Onsager's bound for 51 ions in a round harmonic trap

51 classical point ions move in three dimensions: 25 of kind A (charge q = 1, stiffness s = 1), 20 of kind B (charge q = 1, stiffness s = 3) and 6 of kind C (charge q = 3, stiffness s = 4). A pair at distance r has the energy qq′/r, and the trap gives each particle qsρ²/2, where ρ is its distance from the centre. Enclose the lowest energy E₀.

Bounds are rounded outwards (lower ones down, upper ones up). Percentage gaps come from the printed bounds.

Onsager's idea is to smear each charge over a ball of radius a. By Newton's theorem that can only lower the repulsions, and it adds the self-energy 3q²/(5a). The result is a charged fluid, whose energy is convex in its density, so it can't lie below the fluid's equilibrium.

The fluid. A layer that encloses the charge y balances at ρ³ = y/s, and adds (3/2)(sy²)^(1/3) per unit charge, whose integral is 0.9(sy⁵)^(1/3). Stiffer kinds lie inside, with empty gaps between them.
kind | y | ρ | energy
C | 0 to 18 | 0 to 1.651 | 176.6241
B | 18 to 38 | 1.817 to 2.331 | 397.0401
A | 38 to 63 | 3.362 to 3.979 | 511.1668
The total is 1084.8310.

Smearing also raises a particle's trap energy by (3/10)qsa². The two costs are least at a³ = q/s, when the ball has the fluid's density, and then total 0.9q²/a. The table uses the unrounded a.
kind | a | cost each | cost in all
A | 1 | 0.9 | 22.5000
B | 0.6934 | 1.298025 | 25.9605
C | 0.9086 | 8.915204 | 53.4912
Subtracting 101.9517 gives E₀ ≥ 982.87.

The best of 300 numerical descents gives 982.87 ≤ E₀ ≤ 991.98. Its particles lie at these ρ:
kind | fluid | crystal | 2a | median distance to the nearest particle of any kind
A | 3.36–3.98 | 25 at 3.60–3.65 | 2.00 | 1.97
B | 1.82–2.33 | 20 at 1.97–2.05 | 1.39 | 1.29
C | 0.00–1.65 | 6 at 0.98–1.19 | 1.82 | 1.37

Overlapping balls account for 1.0% of the gap (uncertified, from unrounded values): 21 BB pairs within 1.39, the closest at 1.24 (under 0.1%); 33 BC pairs within 1.60, the closest at 1.25 (0.6%) and 12 CC pairs within 1.82, the closest at 1.56 (0.4%). The rest is the smeared crystal's energy above the fluid's. Relative to the correlation energy, 92.85, by which the crystal undercuts the 1084.8310 of the fluid, the gap is 9.8%. Other shapes, each at its best size, do no better:
smearing | lower bound | gap
hollow spheres | 977.7 | 15%
Gaussian clouds | 979.4 | 14%
balls of one radius, 0.858 | 980.9 | 12%

By the virial theorem the trap holds a third of E₀, so in any ground state its energy is between 327.62 and 330.66.